N-representability conditions along a potential curve: starting from 4 electrons in 5 orbitals of the molecule C=C=BO with its C2–B–O angle at 115°

We compare three geometries.
A. The molecule C₂H₃BO (SMILES C=C=BO, with its heavy atoms numbered from the left), with its C2–B–O angle set to 115°. It lies in the xy plane. Bond lengths in Å: C1–C2 1.31; C2–B 1.37.
B. The molecule C₂H₃BO, with its C2–B–O angle set to 135°. It lies in the xy plane. Bond lengths in Å: C1–C2 1.31; C2–B 1.37.
C. The molecule C₂H₃BO, with its C2–B–O angle set to 155°. It lies in the xy plane. Bond lengths in Å: C1–C2 1.31; C2–B 1.37.

We keep 4 electrons in 5 localized RHF/cc-pVDZ orbitals, and freeze the other 24. Filled in the mean field: 1 = πz(C1–C2), 2 = π(C2–B). Empty: 3 = pz(B), 4 = πz*(C1–C2), 5 = π*(C2–B).

H = Σ h_pq E_pq + ½ Σ (pq|rs)(E_pq E_rs − δ_qr E_ps), where E_pq = a_p†a_q + b_p†b_q, and a and b annihilate up and down electrons. Our bounds are for this finite model, defined by these rounded integrals, with h_pq = h_qp, (pq|rs) = (qp|rs) = (rs|pq) and all others zero. Repulsion integrals under 5 were replaced by their mean field. All energies are in millihartree. H leaves out the nuclear repulsion and the frozen electrons' energy, which change with the geometry, so only the gaps can be compared between geometries. Each integral is given at A/B/C.
h11 = −1480/−1496/−1506, h22 = −1373/−1426/−1459, h33 = −936/−932/−931, h44 = −1170/−1188/−1198, h55 = −1157/−1098/−1057, h13 = 32/48/49, h14 = 162/172/178, h25 = −189/−201/−205, h34 = 64/65/65
(11|11) = 441/436/433, (11|22) = 321/340/350, (11|33) = 262/267/271, (11|44) = 462/460/458, (11|55) = 354/341/333, (22|22) = 415/428/439, (22|33) = 366/357/352, (22|44) = 330/348/359, (22|55) = 430/432/428, (33|33) = 472/469/467, (33|44) = 259/262/263, (33|55) = 372/384/392, (44|44) = 514/515/516, (44|55) = 370/353/342, (55|55) = 475/465/456
(12|12) = 9/11/12, (13|13) = 24/28/31, (14|14) = 133/131/130, (15|15) = 9/8/7, (23|23) = 24/16/11, (24|24) = 9/10/10, (25|25) = 135/126/116, (34|34) = 10/12/13, (35|35) = 17/16/16, (45|45) = 11/9/8
(11|13) = −46/−48/−49, (11|14) = −13/−15/−15, (11|25) = 91/86/82, (11|34) = 12/12/12, (22|13) = 7/0/0, (22|14) = −78/−83/−86, (22|25) = 13/35/46, (22|34) = 22/25/27, (33|13) = 44/47/49, (33|14) = −59/−59/−59, (33|25) = −60/−58/−55, (33|34) = 14/16/17, (44|13) = −53/−57/−60, (44|25) = 104/101/98, (44|34) = 12/11/11, (55|13) = 0/0/8, (55|14) = −87/−84/−82, (55|25) = 35/19/12, (55|34) = 29/29/29
(12|15) = 7/6/6, (12|24) = −8/−9/−9, (12|35) = −6/−7/−7, (12|45) = −8/−8/−8, (13|14) = −7/−8/−9, (13|25) = −37/−40/−42, (14|25) = −31/−29/−28, (14|34) = −31/−34/−36, (15|24) = −7/−7/−7, (15|45) = −8/−7/−6, (23|35) = −17/−13/−11, (24|45) = 8/8/8, (25|34) = 10/12/12

We want one set of conditions that bounds the energy E of the lowest singlet well at all three geometries. Which are needed where? The variational 2-RDM (two-electron reduced density matrix) lower bound, or bootstrap, is a semidefinite program. Its unknowns are the one- and two-body moments (expectation values), and it minimizes ⟨H⟩ under conditions that the true state meets. The moments that it finds, the minimizer, need not be those of any state. They can be taken real, and averaged over spin rotations and the changes of orbitals' signs that leave H unchanged. We start with the sum rules ⟨N⟩ = 4, ⟨E_pq N⟩ = 4⟨E_pq⟩ and ⟨S²⟩ = 0, and with ⟨O†O⟩ ≥ 0 for every O that removes two electrons (the P condition), adds two (Q) or moves one (G). At each step we try further conditions, going on to larger ones, up to a limit, if none gains much. We shortlist them by their results, and from that list keep the cheapest that lowers the largest gap at least three quarters as much as the best.

For orbital 1, say, α1 = a1†a1, β1 = b1†b1, α1′ = 1 − α1, n1 = E11, m1 = 2 − n1, S1 is its spin, and z1 and d1 project on zero and double occupation. Numbers are computed in floating point unless they are called proved. Proved bounds are rounded outwards. Unproved energies and gains can be off by 1 in their last digit, as we round them so that they add up. Working uses the printed numbers, an expectation value given without working uses the unrounded moments, and a 0 may be a small number rounded.

The upper bounds come from trial states. Their main configurations are given as the number of electrons in each orbital, with their weights rounded down.
At A, the lowest singlet eigenvector is at −3644.945, with 22000 91.7%, 20002 3.5%, 02020 3.2%, 11101 0.45%, 02110 0.41%, 11011 0.21%.
At B, the lowest singlet eigenvector is at −3697.047, with 22000 92.7%, 02020 3.2%, 20002 2.4%, 02110 0.50%, 11101 0.50%, 11011 0.18%.
At C, the lowest singlet eigenvector is at −3732.783, with 22000 93.3%, 02020 3.1%, 20002 1.8%, 02110 0.57%, 11101 0.55%, 11011 0.16%.

Step 1. P, Q and G leave gaps of 2.200, 1.683 and 1.355.

We look at A. We show a few of the moments, rounded, in units of 10⁻⁴. We mostly pick ones that differ a lot from the trial state's, or that a test below depends on.
moment | meaning | trial state | minimizer
d5 | π*(C2–B) doubly occupied | 368 | 389
m1m2 | holes in πz(C1–C2) times holes in π(C2–B) | 136 | 314
m2n4 | holes in π(C2–B) times electrons in πz*(C1–C2) | 85 | 228
n4n5 | electrons in πz*(C1–C2) times electrons in π*(C2–B) | 81 | 201
E52² | a pair from π(C2–B) to π*(C2–B) | −3737 | −3819
E12E54 | electrons from π(C2–B) to πz(C1–C2) and from πz*(C1–C2) to π*(C2–B) | 307 | 580
E51E42 | electrons from πz(C1–C2) to π*(C2–B) and from π(C2–B) to πz*(C1–C2) | 299 | 834
Against the trial state, the minimizer changes the terms of H that move no electrons by +3.71. Among the others, it saves most on moving two electrons from πz(C1–C2) and π(C2–B) to πz*(C1–C2) and π*(C2–B) (−1.69), then a pair from π(C2–B) to π*(C2–B) (−1.11), then a pair from πz(C1–C2) to πz*(C1–C2) (−0.79).
With K = n3 + n4 + n5 electrons excited, ⟨K(K − 1)⟩/⟨K⟩ would be 1 for double excitations alone. It is 1.07 in the trial state and 1.26 in the minimizer, whose excitations come in larger bunches.

To find the numbered tests, we scan thousands of simple inequalities at the minimizer, and pick a few that it breaks, favouring short ones with a large estimated gain.

Erdahl's T2 condition is ⟨O†O + OO†⟩ ≥ 0 for any sum O of products of a creator followed by two annihilators. The three-body terms cancel.
(1) This tests the amplitude for moving two electrons from π(C2–B) and πz*(C1–C2) to πz(C1–C2) and π*(C2–B) with the T2 operators u = b5†a2a5, v = b5†a1a4 and w = b4†a1a5, writing (u,v) for ⟨u†v + vu†⟩.
(u,u) = ⟨α2α5β5′ + α2′α5′β5⟩ = ⟨α5 − α2′α5 + α2′β5 − α5β5⟩ = 427 − 427 + 401 − 389 = 12
(v,v) = ⟨α1α4β5′ + α1′α4′β5⟩ = ⟨α4 − α1′α4 + α1′β5 − α4β5⟩ = 386 − 381 + 62 − 57 = 10
(w,w) = ⟨α1β4′α5 + α1′β4α5′⟩ = ⟨α5 + α1′β4 − α1′α5 − β4α5⟩ = 427 + 380 − 66 − 57 = 684
(u,v) = ⟨a2†a5†a4a1⟩ = 0
(u,w) = ⟨−a1†b5†b4a2⟩ = −156
(v,w) = ⟨−a5†b5†b4a4⟩ = −67
For O = 5u + 2v + w, (O,O) = 25(12) + 4(10) + 684 + 20(0) + 10(−156) + 4(−67) = −804, which is impossible. The trial state gives 176. Mixing in 804/980 ≈ 82% of the trial state would repair it, so alone it can close at most that much of the gap.

We look at B.
moment | meaning | trial state | minimizer
m1m2 | holes in πz(C1–C2) times holes in π(C2–B) | 122 | 241
m2n4 | holes in π(C2–B) times electrons in πz*(C1–C2) | 65 | 170
m2n5 | holes in π(C2–B) times electrons in π*(C2–B) | 1105 | 1195
E52² | a pair from π(C2–B) to π*(C2–B) | −3143 | −3240
E12E54 | electrons from π(C2–B) to πz(C1–C2) and from πz*(C1–C2) to π*(C2–B) | 247 | 455
Against the trial state, the minimizer changes the terms of H that move no electrons by +3.03. Among the others, it saves most on moving a pair from π(C2–B) to π*(C2–B) (−1.21), then two electrons from πz(C1–C2) and π(C2–B) to πz*(C1–C2) and π*(C2–B) (−1.11), then a pair from πz(C1–C2) to πz*(C1–C2) (−0.85).

(2) This tests the amplitude for moving two electrons from π(C2–B) and πz*(C1–C2) to πz(C1–C2) and π*(C2–B) with the T2 operators u = a4†a2a5, v = b1†a2b2 and w = b4†a2b5.
(u,u) = ⟨α2α4′α5 + α2′α4α5′⟩ = ⟨α5 + α2′α4 − α2′α5 − α4α5⟩ = 312 + 43 − 312 − 32 = 11
(v,v) = ⟨β1′α2β2 + β1α2′β2′⟩ = ⟨β1′ − β1′α2′ − β1′β2′ + α2′β2′⟩ = 451 − 62 − 58 + 292 = 623
(w,w) = ⟨α2β4′β5 + α2′β4β5′⟩ = ⟨β5 + α2′β4 − α2′β5 − β4β5⟩ = 312 + 43 − 286 − 32 = 37
(u,v) = ⟨a5†b1†b2a4⟩ = 125
(u,w) = ⟨a4†b5†b4a5⟩ = 10
(v,w) = ⟨b1†b5†b4b2⟩ = 102
For O = 5u − v + w, (O,O) = 25(11) + 623 + 37 − 10(125) + 10(10) − 2(102) = −419, which is impossible. The trial state gives 213. So alone it can close at most 419/632 ≈ 66% of the gap.

We look at C. The unit is now 10⁻⁵.
moment | meaning | trial state | minimizer
d5 | π*(C2–B) doubly occupied | 1898 | 2012
m1m2 | holes in πz(C1–C2) times holes in π(C2–B) | 1158 | 2017
m2n4 | holes in π(C2–B) times electrons in πz*(C1–C2) | 525 | 1353
m2n5 | holes in π(C2–B) times electrons in π*(C2–B) | 8362 | 9102
E52² | a pair from π(C2–B) to π*(C2–B) | −26969 | −27896
Against the trial state, the minimizer changes the terms of H that move no electrons by +2.58. Among the others, it saves most on moving a pair from π(C2–B) to π*(C2–B) (−1.08), then two electrons from πz(C1–C2) and π(C2–B) to πz*(C1–C2) and π*(C2–B) (−0.84), then a pair from πz(C1–C2) to πz*(C1–C2) (−0.81).

(3) X = m2 − n5, or 2 less the electrons in π(C2–B) and π*(C2–B), takes integer values, so X² ≥ X.
⟨X⟩ = ⟨m2 − n5⟩ = 5115 − 4845 = 270
⟨X²⟩ = ⟨m2 + n5 + 2 z2 + 2 d5 − 2 m2n5⟩ = 5115 + 4845 + 2(2176) + 2(2012) − 2(9102) = 132
⟨½X(X − 1)⟩ = ½(132) − ½(270) = −69, which is impossible. The trial state gives 26.2. So alone it can close at most 69/95.2 ≈ 72% of the gap.

T1 is like T2, but for products of three annihilators. Braces limit O to some orbitals. Three sets in braces give the orbitals for each of O's three factors. Doublet or quartet limits O to that spin.
A condition's cost is its number of Lagrange multipliers: one for an equation or inequality, and r(r + 1)/2 for each spin block with r rows, which makes 1000 for P, Q and G. Its gain is the rise in the bound when we add it and solve again.
To search for good orbitals for a type of condition, we estimate the gains of many choices at one geometry, solve with up to three of the most promising, and list the best at that geometry. Other candidates may just take the orbitals of a numbered test. In all we solve with 16 conditions, and list 10.
condition | cost | gain at A | gain at B | gain at C | largest gap
(1) alone | 1 | 0.473 | 0.265 | 0.146 | 1.727
(2) alone | 1 | 0.283 | 0.185 | 0.109 | 1.917
(3) alone | 1 | 0.004 | 0.014 | 0.021 | 2.196
T1 on {1,2} | 3 | 0.000 | 0.000 | 0.000 | 2.200
(1) with any coefficients | 6 | 0.497 | 0.281 | 0.156 | 1.703
(3) for every choice of orbitals | 10 | 0.004 | 0.014 | 0.021 | 2.196
T2 on {3,4}†{2}{5} | 13 | 0.028 | 0.021 | 0.014 | 2.172
T2 on {1,4}†{2}{2,5} | 24 | 0.389 | 0.254 | 0.181 | 1.811
T1 on {1,3,4} | 37 | 0.179 | 0.145 | 0.120 | 2.021
quartet T2 on {2,3,4} | 45 | 0.024 | 0.018 | 0.006 | 2.176
We keep (1) alone, and the gaps become 1.727, 1.418 and 1.209.

Step 2. The largest gap is at A. The unit is now 10⁻⁴.
moment | meaning | trial state | minimizer
n3 | electrons in pz(B) | 130 | 168
z2 | π(C2–B) empty | 377 | 418
m1m2 | holes in πz(C1–C2) times holes in π(C2–B) | 136 | 210
E12E54 | electrons from π(C2–B) to πz(C1–C2) and from πz*(C1–C2) to π*(C2–B) | 307 | 446
E51E42 | electrons from πz(C1–C2) to π*(C2–B) and from π(C2–B) to πz*(C1–C2) | 299 | 564

(4) This tests the amplitude for moving two electrons from π(C2–B) and πz*(C1–C2) to πz(C1–C2) and π*(C2–B) with the T2 operators u = b2†a2a5 and v = b1†a2a4.
(u,u) = ⟨α2β2′α5 + α2′β2α5′⟩ = ⟨α2′ − α2′β2′ − α2′α5 + β2′α5⟩ = 443 − 418 − 425 + 398 = −2, which is already impossible
(v,v) = ⟨β1′α2α4 + β1α2′α4′⟩ = ⟨α2′ − β1′α2′ + β1′α4 − α2′α4⟩ = 443 − 55 + 373 − 34 = 727
(u,v) = ⟨−a5†b1†b2a4⟩ = −114
For O = 6u + v, (O,O) = 36(−2) + 727 + 12(−114) = −713, which is impossible. The trial state gives 114.

T2′ extends T2 by letting each of its two squares add its own single annihilators, on any of the same orbitals, to O.
We solve with 24 conditions, and list 10.
condition | cost | gain at A | gain at B | gain at C | largest gap
(4) alone | 1 | 0.064 | 0.066 | 0.066 | 1.663
(4) with any coefficients | 3 | 0.066 | 0.070 | 0.070 | 1.661
T2 on {3,4}†{2}{5} | 13 | 0.003 | 0.005 | 0.009 | 1.724
T1 on {1,3,4} | 37 | 0.167 | 0.167 | 0.137 | 1.560
T2 on {2,5} | 39 | 0.002 | 0.000 | 0.001 | 1.725
T2′ on {2,5} | 81 | 0.002 | 0.000 | 0.001 | 1.725
T2 on {1,2,4}†{2}{2,4,5} | 141 | 0.104 | 0.089 | 0.086 | 1.623
T2 on {2,5}†{1,3,4}{1,3,4} | 192 | 0.264 | 0.258 | 0.261 | 1.463
T1 on {1,2,3,4} | 220 | 0.203 | 0.196 | 0.157 | 1.524
quartet T2 on {2,3,4,5}†{1,4,5}{2,4,5} | 300 | 0.364 | 0.326 | 0.298 | 1.363
We keep quartet T2 on {2,3,4,5}†{1,4,5}{2,4,5}, and the gaps become 1.363, 1.092 and 0.911.

Step 3. The largest gap is at A. The unit is now 10⁻⁵.
moment | meaning | trial state | minimizer
m1m2 | holes in πz(C1–C2) times holes in π(C2–B) | 1362 | 1985
m1n3 | holes in πz(C1–C2) times electrons in pz(B) | 1767 | 2507
m2n5 | holes in π(C2–B) times electrons in π*(C2–B) | 15447 | 16162
S1·S2 | spin correlation of πz(C1–C2) and π(C2–B) | −141 | −265
E51E42 | electrons from πz(C1–C2) to π*(C2–B) and from π(C2–B) to πz*(C1–C2) | 2989 | 4889

(5) This tests the amplitude for moving two electrons from πz(C1–C2) and pz(B) to π(C2–B) and π*(C2–B) with the T2 operators u = b1†a2a5, v = b1†a1a3 and w = b2†a2a3.
(u,u) = ⟨β1′α2α5 + β1α2′α5′⟩ = ⟨α2′ − β1′α2′ + β1′α5 − α2′α5⟩ = 4406 − 585 + 349 − 4175 = −5, which is already impossible
(v,v) = ⟨α1β1′α3 + α1′β1α3′⟩ = ⟨α1′ − α1′β1′ − α1′α3 + β1′α3⟩ = 4394 − 3981 − 746 + 508 = 175
(w,w) = ⟨α2β2′α3 + α2′β2α3′⟩ = ⟨α2′ − α2′β2′ − α2′α3 + β2′α3⟩ = 4406 − 3952 − 333 + 311 = 432
(u,v) = ⟨a2†a5†a3a1⟩ = −28
(u,w) = ⟨−a5†b2†b1a3⟩ = −83
(v,w) = ⟨−a1†b2†b1a2⟩ = −177
For O = 6u + 3v + 2w, (O,O) = 36(−5) + 9(175) + 4(432) + 36(−28) + 24(−83) + 12(−177) = −2001, which is impossible. The trial state gives 1912.

We can ask that a few orbitals have a positive reduced density matrix, with only the electron numbers and spins that the other orbitals can complete. Its higher moments are new unknowns, shared with any other condition on those orbitals.
We solve with 22 conditions, and list 9.
condition | cost | gain at A | gain at B | gain at C | largest gap
T2 on {1,2} | 39 | 0.000 | 0.000 | 0.000 | 1.363
T2′ on {1,2} | 81 | 0.000 | 0.000 | 0.000 | 1.363
T2 on {1,3,4}†{2,5}{2,5} | 84 | 0.028 | 0.026 | 0.034 | 1.335
(5) for every choice of orbitals | 120 | 0.011 | 0.011 | 0.003 | 1.352
T1 on {1,2,3,4} | 220 | 0.182 | 0.171 | 0.152 | 1.181
quartet T2 on {1,2,3,4} | 300 | 0.132 | 0.110 | 0.092 | 1.231
density matrix of {1,2,3,4} | 475 | 0.538 | 0.460 | 0.396 | 0.825
T2 on {1,3,4,5}†{5}{1,2,3,4,5} | 802 | 0.136 | 0.094 | 0.060 | 1.227
all of T1 | 875 | 0.531 | 0.428 | 0.371 | 0.832
We keep the density matrix of {1,2,3,4}, and the gaps become 0.825, 0.632 and 0.515.

Step 4. The largest gap is at A. The unit is now 10⁻⁴.
moment | meaning | trial state | minimizer
m1 | holes in πz(C1–C2) | 850 | 875
m2 | holes in π(C2–B) | 830 | 857
n3 | electrons in pz(B) | 130 | 151
E52 | an electron from π(C2–B) to π*(C2–B) | 257 | 252
E31E52 | electrons from πz(C1–C2) to pz(B) and from π(C2–B) to π*(C2–B) | 1292 | 1393

We solve with 20 conditions, and list 10.
condition | cost | gain at A | gain at B | gain at C | largest gap
quartet T2 on {1,2,3,5} | 300 | 0.040 | 0.011 | 0.004 | 0.785
T2 on {1,2,3} | 423 | 0.000 | 0.000 | 0.000 | 0.825
density matrix of {1,2,3,5} | 475 | 0.525 | 0.376 | 0.291 | 0.300
T2 on {1,3,4}†{2,5}{1,3,4} | 837 | 0.119 | 0.135 | 0.121 | 0.706
all of T1 | 875 | 0.186 | 0.161 | 0.152 | 0.639
T2 on {2,5}†{1,2,5}{2,3,4,5} | 991 | 0.031 | 0.029 | 0.033 | 0.794
T2′ on {1,2,3,5}†{1,2,5}{2,3,5} | 2380 | 0.058 | 0.021 | 0.013 | 0.767
T2 on {1,2,3,5} | 2380 | 0.044 | 0.011 | 0.004 | 0.781
T2′ on {1,2,3,4,5}†{1,2,5}{3,4,5} | 5380 | 0.520 | 0.399 | 0.323 | 0.305
T2 on {2,3,4,5}†{1,2,3,4,5}{1,2,3,4,5} | 5870 | 0.434 | 0.317 | 0.259 | 0.391
We keep the density matrix of {1,2,3,5}, and the gaps become 0.300, 0.256 and 0.224.

Step 5. The largest gap is at A.
moment | meaning | trial state | minimizer
m1 | holes in πz(C1–C2) | 850 | 862
n4 | electrons in πz*(C1–C2) | 738 | 749
S1·S4 | spin correlation of πz(C1–C2) and πz*(C1–C2) | −5 | −7
E41² | a pair from πz(C1–C2) to πz*(C1–C2) | −3570 | −3588
E41E52 | electrons from πz(C1–C2) to πz*(C1–C2) and from π(C2–B) to π*(C2–B) | 613 | 733

We solve with 12 conditions, and list 6.
condition | cost | gain at A | gain at B | gain at C | largest gap
T2 on {1,2,3} | 423 | 0.000 | 0.000 | 0.000 | 0.300
all of T1 | 875 | 0.132 | 0.127 | 0.113 | 0.168
quartet T2 | 1275 | 0.158 | 0.155 | 0.143 | 0.142
T2 on {1,2,4,5} | 2380 | 0.000 | 0.001 | 0.005 | 0.300
T2′ on {2,3,4,5} | 2928 | 0.000 | 0.000 | 0.000 | 0.300
T2 on {1,2,3,4,5}†{1,3,4}{1,2,4,5} | 6085 | 0.201 | 0.185 | 0.179 | 0.099
We keep quartet T2, and the gaps become 0.142, 0.101 and 0.081.

The non-parallelity error, the largest gap less the smallest, has gone from 0.845 to 0.061. For comparison, P, Q and G would leave 0.849, 0.675 and 0.549 with all of T1 at a cost of 875, or 0.072, 0.048 and 0.037 with all of T2′ at a cost of 10455.

For the conditions that we kept, the Lagrange multipliers write H as a constant plus terms with nonnegative expectation values (a sum-of-squares certificate, too long to print). Rounding them and the trial states, checking in exact arithmetic and rounding the result outwards proves −3645.088 ≤ E(A) ≤ −3644.945, −3697.149 ≤ E(B) ≤ −3697.046 and −3732.865 ≤ E(C) ≤ −3732.782.
Evaluating the certificate in the trial state shows where the remaining gap at A is, rounded so as to add up: 0.010 in P, 0.010 in Q, 0.085 in G, 0.006 in the density matrix of {1,2,3,4}, 0.007 in the density matrix of {1,2,3,5} and 0.024 in quartet T2. The other conditions have under 0.001 each.